Bounds on the pair-binding energy of a 12-site piece of the triangular lattice in the attractive Hubbard model

The sites, with one orbital each, lie on a triangular grid:

 1   2   3       4   5
   6   7   8   9      10
                11  12

The 16 nearest-neighbour bonds are 1–2–3, 4–5, 6–7–8–9, 11–12, 1–6, 2–6, 2–7, 3–7, 3–8, 4–9, 5–10, 9–11 and 10–12. The Hamiltonian is H = −t Σ hᵢⱼ + U Σ nᵢ↑nᵢ↓, where hᵢⱼ = Σσ (c†ᵢσ cⱼσ + h.c.) hops along a bond. Here t = 1 and U = −6, so energies are in units of t.

E(N) is the lowest energy of this finite lattice model with N electrons and any spin. We bound Δ = E(12) + E(10) − 2E(11).

Bounds are rounded outwards (lower ones down, upper ones up). Differences and percentages come from the printed numbers.

The one-electron levels are −3.2188, −2.0978, −1.4475, −1, −0.8768, 0.3905, 0.4822, 1, 1.1898, 1.5919, 1.7771 and 2.2095, so 11 free electrons leave an open shell, with one in the orbital at 0.3905. Site by site, the frontier orbital is (0.17, −0.40, −0.45, −0.27, −0.06, 0.33, 0.10, 0.47, 0.16, 0.29, −0.27, −0.06) at 0.3905.

energy | N = 10 | N = 11 | N = 12 | second difference
free electrons | −17.2818 | −16.8913 | −16.5008 | 0.0000
least interaction energy | −30 | −30 | −36 | −6
best determinant found (upper bounds) | −34.662 | −36.330 | −40.482 | −2.484
Lanczos vector (upper bounds) | −36.420 | −37.976 | −42.158 | −2.626

The Lanczos vectors have spins 0, 1/2 and 0. To prove Δ < 0, a lower bound on E(11) must exceed the mean of its neighbours' upper bounds, −39.289. For each N we minimize ⟨H⟩ over moments for which ⟨A†B⟩ is a positive semidefinite matrix and ⟨A†(Σnᵢ − N)⟩ = 0, averaging over the symmetry (4↔11, 5↔12), and verify the dual solution in interval arithmetic. For N = 11 every multiplet has a member with total Sᶻ = ½, so that is fixed too. Rung 0 draws A and B from 1, cᵢσ, nᵢ, nᵢ↑nᵢ↓, cᵢ↑cᵢ↓ and the spins Sᵢ, and each later rung adds a family, all together with adjoints, spin-rotated images and i ↔ j.

rung | added | most moments | seconds | E(10) ≥ | E(11) ≥ | E(12) ≥ | Δ ≥ | Δ ≤
0 | – | 648 | 0.5 | −47.282 | −46.892 | −52.501 | −23.831 | 15.206
1 | nᵢ↓cᵢ↑ on the 12 sites | 932 | 0.5 | −37.625 | −39.840 | −43.723 | −5.396 | 1.102
2 | c†ⱼ↓cᵢ↑cᵢ↓ on the 16 bonds | 2376 | 6.0 | −37.460 | −39.434 | −43.452 | −4.960 | 0.290
3 | c†ᵢσ cⱼσ′ and cᵢσ cⱼσ′ on the 16 bonds | 4374 | 30 | −37.156 | −39.121 | −43.014 | −4.218 | −0.336

Rung 3 is the first to prove Δ < 0, so no chemical potential makes N = 11 the ground state. Moving one electron between two separate copies that hold 11 each lowers their total energy by 0.336 to 4.218. The last brackets on the three energies are 0.736, 1.145 and 0.856 wide, which makes that on Δ 3.882 wide, or 148% of the trial states' |Δ|.

Rung 2 gives these bounds when it is told less about the sector. With only the mean number fixed, it admits an equal mixture of 10 and 12 electrons, so no list of operators could prove Δ < 0.

rung 2 with | E(10) ≥ | E(11) ≥ | E(12) ≥ | Δ ≥ | Δ ≤
no condition on Sᶻ | −37.460 | −40.567 | −43.452 | −4.960 | 2.556
only ⟨Σnᵢ⟩ = N | −37.460 | −40.567 | −43.453 | −4.961 | 2.556

These are some of the last rung's uncertified moments, with the symmetry-averaged trial states' in brackets.

moment | N = 10 | N = 11 | N = 12
⟨n₁⟩ | 0.716 (0.723) | 0.930 (0.979) | 1.121 (1.148)
⟨n₂⟩ | 0.650 (0.587) | 0.719 (0.613) | 0.768 (0.722)
⟨n₃⟩ | 0.679 (0.731) | 0.782 (0.658) | 0.947 (0.883)
⟨n₄⟩ | 0.917 (0.876) | 1.036 (1.195) | 1.115 (1.219)
⟨n₅⟩ | 0.996 (1.081) | 1.004 (0.870) | 1.030 (0.921)
⟨n₆⟩ | 0.695 (0.710) | 0.765 (0.666) | 0.919 (0.816)
⟨n₇⟩ | 0.626 (0.603) | 0.701 (0.624) | 0.790 (0.750)
Σ⟨nᵢ↑nᵢ↓⟩ | 4.139 (4.107) | 4.385 (4.278) | 5.193 (5.184)

Around other electron numbers, rung 2 gives:

N | E(N) ≥ | E(N) ≤ | Δ ≥ | trial Δ | Δ ≤
7 | −26.613 | −25.300 | – | – | –
8 | −30.868 | −29.929 | −0.018 | 2.649 | 4.527
9 | −33.263 | −31.909 | −4.510 | −2.531 | 0.177
10 | −37.460 | −36.420 | 0.143 | 2.955 | 5.035
11 | −39.434 | −37.976 | −4.960 | −2.626 | 0.290
12 | −43.452 | −42.158 | −0.297 | 2.871 | 5.459
13 | −45.179 | −43.469 | −5.372 | −2.882 | 0.538
14 | −48.858 | −47.662 | −0.398 | 3.049 | 5.441
15 | −50.543 | −48.806 | – | – | –